Weighted clusters for the transverse-field Ising antiferromagnet on the diamond-decorated CdSO₄ net, J = (1, 1, 1, 1), h = 1.5

Spins 1/2 with Pauli matrices X, Y, Z sit on the infinite CdSO₄ net with every bond replaced by a bonded pair of sites, each joined to both its ends. Its 3D cell has ten sites (A1, A2, B1 to B4, C1 to C4), and B1(−1,0,0) is B1 shifted by (−1,0,0) cells. Each cell's 20 bonds form four symmetry classes:
class 1, J₁ = 1: A1–B1, A1–B1(−1,0,0), A1–B2, A1–B2(−1,0,0), A2–B3, A2–B3(0,1,0), A2–B4, A2–B4(0,1,0) (making one-dimensional strands)
class 2, J₂ = 1: B1–B2, B3–B4 (making dimers)
class 3, J₃ = 1: A1–C1, A1–C2, A1–C3(0,0,1), A1–C4(0,0,1), A2–C1, A2–C2, A2–C3, A2–C4 (making one-dimensional strands)
class 4, J₄ = 1: C1–C2, C3–C4 (making dimers)
H = Σ J ZᵢZⱼ − h Σ Xᵢ counts each bond once, with h = 1.5. Bound the ground-state energy per site, e.

Bounds are rounded outwards (lower ones down, upper ones up), and a tiny safety margin can shift even round values. Gaps and percentages come from the printed numbers.

Let z₁, z₂, z₃, z₄ be the means of ⟨ZZ⟩ over each class and x(A), x(B), x(C) those of ⟨X⟩ over each letter's sites. Then e = 0.8 z₁ + 0.2 z₂ + 0.8 z₃ + 0.2 z₄ − 0.3 x(A) − 0.6 x(B) − 0.6 x(C). A site's X term anticommutes with its half of its bonds, of norm 4 at an A site, 1.5 at a B site and 1.5 at a C site. Their squares add, so e ≥ −(1/5)√(1.5² + 4²) − (2/5)√(1.5² + 1.5²) − (2/5)√(1.5² + 1.5²) ≥ −2.5515.

Any state bounds e from above. These repeat a unit along the given cell vectors, perhaps with commuting or disjoint gates on top, so that interval arithmetic can evaluate them on the infinite lattice.
optimized unit | repeated by | e ≤
ten unentangled spins | (1,0,0) (0,1,0) (0,0,1) | −1.8253
ten spins with 20 commuting gates exp(−iθSᶻSᶻ), one a bond, in local axes | (1,0,0) (0,1,0) (0,0,1) | −1.8467
one 12-site and one 8-site cluster | (1,0,0) (0,1,0) (0,0,2) | −1.8444
one 12-site and one 8-site cluster joined by four 4-site gates | (1,0,0) (0,1,0) (0,0,2) | −1.8479

For Anderson's cluster bound, spread one cell's total couplings, 8 for z₁, 2 for z₂, 8 for z₃, 2 for z₄, −3 for x(A), −6 for x(B) and −6 for x(C), over the matching terms in a cluster, to make an operator W. Averaged over its symmetry copies, ⟨W⟩ = 10e in the ground state, so e ≥ λ/10 for its lowest eigenvalue λ. The weights can be tuned, and other terms added with weights that cancel over equivalent places, since neither changes that average. These are five of 35 clusters tried with tuned weights, each the best trade-off of bound and simplicity in its size range, except II, picked as a weaker contrast:
I, a triangle with five of its seven neighbours: A2, C1, C2, A1, B3, B4, B3(0,1,0), B4(0,1,0)
II, A1 with its eight neighbours: A1, B1, B2, B1(−1,0,0), B2(−1,0,0), C1, C2, C3(0,0,1), C4(0,0,1)
III, a triangle with five of its seven neighbours and two further sites: A1, B1, B2, A1(1,0,0), C1, C2, C3(0,0,1), C4(0,0,1), A2, A2(0,0,1)
IV, A1 with its eight neighbours and two further sites: A1, B1, B2, B1(−1,0,0), B2(−1,0,0), A1(1,0,0), A1(−1,0,0), C1, C2, C3(0,0,1), C4(0,0,1)
V, A1 with its eight neighbours and four further sites: A1, B1, B2, B1(−1,0,0), B2(−1,0,0), A1(1,0,0), A1(−1,0,0), C1, C2, C3(0,0,1), C4(0,0,1), A2, A2(0,0,1)

The table has certified lower bounds on e, with the number of free weights in brackets. The gap is from a row's best bound to the best trial state's energy, relative to that energy's magnitude, 1.8479.
cluster | sites | bonds by class | equal weights | tuned weights | added pair terms | added three-site terms | gap | seconds
I | 8 | 4+2+4+1 | −1.8957 | −1.8701 (2) | −1.8699 (4) | −1.8699 (11) | 1.2% | 0.3
II | 9 | 4+2+4+2 | −1.8760 | none free | none free | none free | 1.5% | 0.1
III | 10 | 4+1+8+2 | −1.8850 | −1.8588 (4) | −1.8588 (8) | −1.8587 (22) | 0.58% | 0.7
IV | 11 | 8+2+4+2 | −1.9085 | −1.8581 (2) | −1.8579 (4) | −1.8579 (11) | 0.54% | 1
V | 13 | 8+2+8+2 | −1.8811 | −1.8521 (4) | −1.8520 (8) | not run | 0.22% | 4
On V, tuned weights close 87% of the gap from −1.8811 and added pair terms 0.30%. The 8 sites of I beat the 9 of II by 0.0061.

Number the sites of III from 1 to 10. Each row's terms share its weight evenly.
for | terms | equal weight | mean in a ground state of that W | tuned weight
z₁ | 1–2, 1–3 | 4 | −0.571 | 5.1
z₁ | 2–4, 3–4 | 4 | −0.563 | 2.9
z₂ | 2–3 | 2 | 0.272 | 2
z₃ | 1–5, 1–6, 1–7, 1–8 | 4 | −0.501 | 6
z₃ | 5–9, 6–9, 7–10, 8–10 | 4 | −0.466 | 2
z₄ | 5–6, 7–8 | 2 | 0.186 | 2
x(A) | 1 | −0.75 | 0.324 | −2.3
x(A) | 4 | −0.75 | 0.495 | −0.4
x(A) | 9, 10 | −1.5 | 0.709 | −0.3
x(B) | 2, 3 | −6 | 0.790 | −6
x(C) | 5, 6, 7, 8 | −6 | 0.824 | −6
Equal weights let x(A) be 0.324 on site 1 but 0.709 on the equivalent site 9. Tuning gives these two terms the weights −2.3 and −0.15, and both means become 0.433 in a mixture of the tuned W's lowest states. With these rounded weights, interval Cholesky factorization proves W ≥ −18.5887, so e ≥ −1.8589. The table's −1.8588 comes from a separate certificate, with the weights tuned to seven decimals.

The best lower bound is the table's entry for V with added pair terms, whose certificate isn't printed. So −1.8520 ≤ e ≤ −1.8479, which is 0.0226 to 0.0267 below the unentangled state's −1.8253.
uncertified mean | optimum of cluster V | best trial state | difference × coefficient in e
z₁ | −0.5575 | −0.5747 | −0.0138
z₂ | 0.2678 | 0.2886 | 0.0042
z₃ | −0.5574 | −0.5737 | −0.0130
z₄ | 0.2675 | 0.2868 | 0.0039
x(A) | 0.3790 | 0.3415 | 0.0113
x(B) | 0.7944 | 0.7849 | 0.0057
x(C) | 0.7945 | 0.7849 | 0.0058
The last column adds up to 0.0041, which is cluster V's gap.

Retuning cluster IV, without added terms, at other values of h gives these bounds, beside some of its uncertified means:
h | e ≥ | x(A) | x(B) | x(C)
0 | −1.2001 | 0.00 | 0.00 | 0.00
0.5 | −1.2958 | 0.07 | 0.43 | 0.43
1 | −1.5322 | 0.19 | 0.66 | 0.66
2 | −2.2580 | 0.66 | 0.90 | 0.91
2.5 | −2.7032 | 0.80 | 0.94 | 0.95
3.5 | −3.6459 | 0.90 | 0.97 | 0.98
Used as a trial state at another h, the original ground state has energy e + (−0.2 x(A) − 0.4 x(B) − 0.4 x(C))(h − 1.5), which can't be below that row's bound. Since e ≤ −1.8479, h = 2 gives 0.2 x(A) + 0.4 x(B) + 0.4 x(C) ≤ (−2.2580 + 1.8479)/(−0.5) ≤ 0.821 and h = 1 gives 0.2 x(A) + 0.4 x(B) + 0.4 x(C) ≥ (−1.5322 + 1.8479)/0.5 ≥ 0.631.